Valence bonds for a Heisenberg magnet on a graph of five sites and six bonds

Site i has spin sᵢ and spin vector Sᵢ (ħ = 1). Enclose the lowest level E₀ of total spin 1/2, for
  (a) H = 4S₁·S₂ + 4S₁·S₃ + S₂·S₃ + 4S₂·S₄ + 4S₃·S₄ + 3S₃·S₅, with all spins 1/2
  (b) H = 2S₁·S₂ + 2S₁·S₃ + S₂·S₃ + 2S₂·S₄ + 2S₃·S₄ + S₃·S₅, with all spins 1/2
  (c) H = S₁·S₂ + S₁·S₃ + S₂·S₃ + S₂·S₄ + S₃·S₄ + 2S₃·S₅, with all spins 1/2

Bounds, including those on percentages, are rounded outwards (lower ones down, upper ones up). Percentages come from the rounded numbers as printed.

(a) Let (i j) be the singlet ↑ᵢ↓ⱼ − ↓ᵢ↑ⱼ, and let the unpaired spin point up. A basis is a = (1 2)(3 4), b = (2 3)(4 5), c = (1 2)(4 5), d = (1 4)(2 3), e = (2 5)(3 4). The operator Tᵢⱼ = ½ − 2Sᵢ·Sⱼ is 1 minus the swap, and crossed bonds reduce by (1 3)(2 4) = (1 2)(3 4) + (1 4)(2 3) and (1 3)↑₂ = (1 2)↑₃ + (2 3)↑₁. It turns a, b, c, d, e into
  T₁₂: 2a, −c, 2c, −a, −a
  T₁₃: a + d, b + c, b + c, a + d, −a − b − c − d
  T₂₃: −d, 2b, −b, 2d, −b
  T₂₄: a + d, b + e, −a − b − d − e, a + d, b + e
  T₃₄: 2a, −e, −a, −a, 2e
  T₃₅: a + c, b + e, a + c, −a − b − c − e, b + e
Here H = 5 + K/2 with K = −4T₁₂ − 4T₁₃ − T₂₃ − 4T₂₄ − 4T₃₄ − 3T₃₅, and
  Ka = −27a − 3c − 7d
  Kb = −13b − 3e
  Kc = 5a + b − 15c + 4d + 4e
  Kd = 3a + 3b + 3c − 10d + 3e
  Ke = 8a − 2b + 4c + 4d − 15e

The characteristic polynomial is x⁵ + 80x⁴ + 2466x³ + 36688x² + 263969x + 736512 = (x² + 24x + 137)(x³ + 56x² + 985x + 5376). At x = −26.42 − u, x³ + 56x² + 985x + 5376 is −(u³ + 23.26u² + 120.0092u + 0.374…), which has no zero for u ≥ 0, and at x = −26.41 it has the other sign, about 0.82. The factor x² + 24x + 137 first vanishes at −12 − √7 ≈ −14.65. So the lowest root lies between −26.42 and −26.41. Hence −8.21 ≤ E₀ ≤ −8.205. The best single pairing, (1 3)(2 4), has −6, so resonance supplies between 26% and 27% of E₀.

(b) Here H = 5/2 + K/2 with K = −2T₁₂ − 2T₁₃ − T₂₃ − 2T₂₄ − 2T₃₄ − T₃₅, and
  Ka = −13a − c − 3d
  Kb = −7b − e
  Kc = 3a + b − 7c + 2d + 2e
  Kd = a + b + c − 6d + e
  Ke = 4a + 2c + 2d − 7e

The characteristic polynomial is x⁵ + 40x⁴ + 622x³ + 4712x² + 17425x + 25200 = (x + 5)(x + 7)(x + 9)(x² + 19x + 80). The lowest root is −19/2 − √41/2 ≈ −12.7016. Hence E₀ = −9/4 − √41/4 ≈ −3.8508. The best single pairing, (1 3)(2 4), has −3, so resonance supplies about 22% of E₀.

(c) Here H = 7/4 + K/2 with K = −T₁₂ − T₁₃ − T₂₃ − T₂₄ − T₃₄ − 2T₃₅, and
  Ka = −8a − 2c − d
  Kb = −6b − 2e
  Kc = b − 5c + d + e
  Kd = 2a + 2b + 2c − 4d + 2e
  Ke = 2a − b + c + d − 5e

The characteristic polynomial is x⁵ + 28x⁴ + 304x³ + 1600x² + 4084x + 4048 = (x + 4)(x² + 10x + 22)(x² + 14x + 46). The factor x² + 14x + 46 first vanishes at −7 − √3 ≈ −8.73 and x² + 10x + 22 first vanishes at −5 − √3 ≈ −6.73. The lowest root is −7 − √3 ≈ −8.7321. Hence E₀ = −7/4 − √3/2 ≈ −2.6160. The best single pairing, (1 2)(3 5), has −9/4, so resonance supplies about 14% of E₀.